Exactly solvable pieces for the spin-1 Heisenberg model on the star lattice, J = (3/4, 1)

Spins 1 sit on the infinite star lattice (3.12²). Its 2D cell has six sites (A1 to A6), and A6(0,−1) is A6 shifted by (0,−1) cells. Each cell's nine bonds form two symmetry classes:
class 1, J₁ = 3/4: A1–A2, A1–A3, A2–A3, A4–A5, A4–A6, A5–A6 (making triangles)
class 2, J₂ = 1: A1–A6(0,−1), A2–A4, A3–A5(−1,0) (making dimers)
H = Σ J Sᵢ·Sⱼ counts each bond once, with ħ = 1. Bound the ground-state energy per site, e.

Decimal bounds are rounded outwards (lower ones down, upper ones up). Gaps and percentages come from the printed numbers.

Let cₖ be the mean of ⟨S·S⟩ over class k. The classes have 1 and 1/2 bonds per site, so e = (3/4)c₁ + (1/2)c₂. An operator inequality on a small piece, averaged over its symmetry copies, constrains c₁ and c₂ in any state. Minimizing e under such constraints gives a lower bound. A piece's sites are numbered as listed, and a sum of spins shares its letter with its quantum number.

Single bonds allow −2 ≤ c₁, c₂ ≤ 1, so e ≥ −5/2, with the optimum c = (−2, −2).

Stars.
(a) On the two-arm star {A1, A2, A6(0,−1)}, K = S₂+S₃ and T = S₁+K give S₁·K = (1/2)T(T+1) − (1/2)K(K+1) − 1, with minimum −3 at (K, T) = (2, 1) (next −2 at (1, 0), then −1 at (1, 1) and (2, 2)). Its bonds 1–2 (class 1) and 1–3 (class 2) give c₁ + c₂ ≥ −3, which the last optimum's −4 violates.
(b) On the three-arm star {A1, A2, A3, A6(0,−1)}, K = S₂+S₃+S₄ and T = S₁+K give S₁·K = (1/2)T(T+1) − (1/2)K(K+1) − 1, with minimum −4 at (K, T) = (3, 2) (next −3 at (2, 1), then −2 at (1, 0)). Its bonds 1–2, 1–3 (class 1) and 1–4 (class 2) give 2c₁ + c₂ ≥ −4, which the last optimum's −6 violates.
By (a) and (b), e = (1/4)(c₁ + c₂) + (1/4)(2c₁ + c₂) ≥ −3/4 − 1 = −7/4, now at c = (−1, −2).

Simplices.
(c) On the triangle {A1, A2, A3}, T = S₁+S₂+S₃ gives S₁·S₂ + S₁·S₃ + S₂·S₃ = (1/2)T(T+1) − 3, with minimum −3 at T = 0 (next −2 at 1, then 0 at 2). Its three bonds of class 1 give 3c₁ ≥ −3, which the last optimum's −3 just meets.
They gain nothing, as c = (−1, −2) still satisfies the one inequality kept for these pieces.

Pieces with weighted inner bonds.
(d) On the tailed triangle {A1, A6(0,−1), A2, A3}, K = S₃+S₄, L = S₂+K and T = S₁+L give 2S₁·L + S₃·S₄ = T(T+1) − L(L+1) + (1/2)K(K+1) − 4, with minimum −7 at (K, L, T) = (1, 2, 1) and (2, 3, 2) (next −6 at (0, 1, 0)). Its bonds 1–3, 1–4, 3–4 (class 1) and 1–2 (class 2), counted with their weights, give 5c₁ + 2c₂ ≥ −7, which the last optimum's −9 violates.
By c₂ ≥ −2 and (d), e = (1/5)c₂ + (3/20)(5c₁ + 2c₂) ≥ −2/5 − 21/20 = −29/20, now at c = (−3/5, −2).

Trial states give upper bounds.
Point the spins in a plane, with A1 at 0°, A2 at 120°, A3 at 240°, A4 at 300°, A5 at 60°, A6 at 180° in every cell. Then c₁ = cos 120° and c₂ = cos 180°, so e ≤ −7/8 = −0.875.
Put A3, A4 and A6 down and A1, A2 and A5 up in every cell. Then 4 of 6 and 3 of 3 bonds are antiparallel, so c = (−1/3, −1) and e ≤ −3/4 = −0.75.
On each antiparallel bond, with i up and j down, now apply exp(−2iθ SˣᵢSʸⱼ), and write s = sin θ, u = cos θ. These gates commute, and a partner of spin S shortens a site's mean spin by u^(2S). Summing 2S over a site's partners gives m = 4 (A1, A2, A4, A6) and 6 (A3, A5). With g = uᵐ⁻¹, a gated bond's ⟨S·S⟩ is multiplied by gᵢgⱼ + s(gᵢ + gⱼ), and any other's by u^(2S) for each partner that its ends don't share:
  c₁ = (1/3)u⁴ − (2/3)u⁸ − (2/3)su³ − (2/3)su⁵
  c₂ = −(2/3)u⁶ − (1/3)u¹⁰ − (4/3)su³ − (2/3)su⁵
At s = 0.25, c ≈ (−0.51514, −1.23512) and e ≤ −1.0039.
Or isolate the bonds {A1, A6(0,−1)}, {A2, A4} and {A3, A5(−1,0)}, repeated in every cell. Rotation-averaged ground states make all other bonds vanish. So e ≤ (−3 × 2)/6 = −1.

Each row keeps the pieces above it, except in the last column. Gaps run from the exact fractions above to the −1.0039 of the gated state, relative to its magnitude.
pieces added | inequalities kept for these pieces (the strongest for each left side) | e ≥ | gap | e ≥ from these and single bonds
single bonds | 4 | −2.5000 | 149% | −2.5000
stars | 3 | −1.7500 | 74% | −1.7500
simplices | 1 | −1.7500 | 74% | −1.7500
pieces with weighted inner bonds | 6 | −1.4500 | 44% | −1.4500
The last column also rests on:
  for simplices, e = (1/2)c₂ + (1/4)(3c₁) ≥ −1 − 3/4 = −7/4
Of the inequalities kept in all rows together, six aren't printed above, as no bound in the table needs them.

So −1.4500 ≤ e ≤ −1.0039. The gated state leaves slack 0.7649 in c₂ ≥ −2 and 1.9541 in (d). Multiplied by 1/5 and 3/20, that is 34% and 66% of the gap of 0.4461. With e ≤ −1.0039, the inequalities above force −1.000 ≤ c₁ ≤ −0.005; c₂ ≤ −0.507.

Varying J₁ alone needs no new inequality. The bound is then a broken line:
J₁ | optimal c | e ≥
0 to 5/4 | (−3/5, −2) | −1 − (3/5)J₁
5/4 to 2 | (−1, −1) | −1/2 − J₁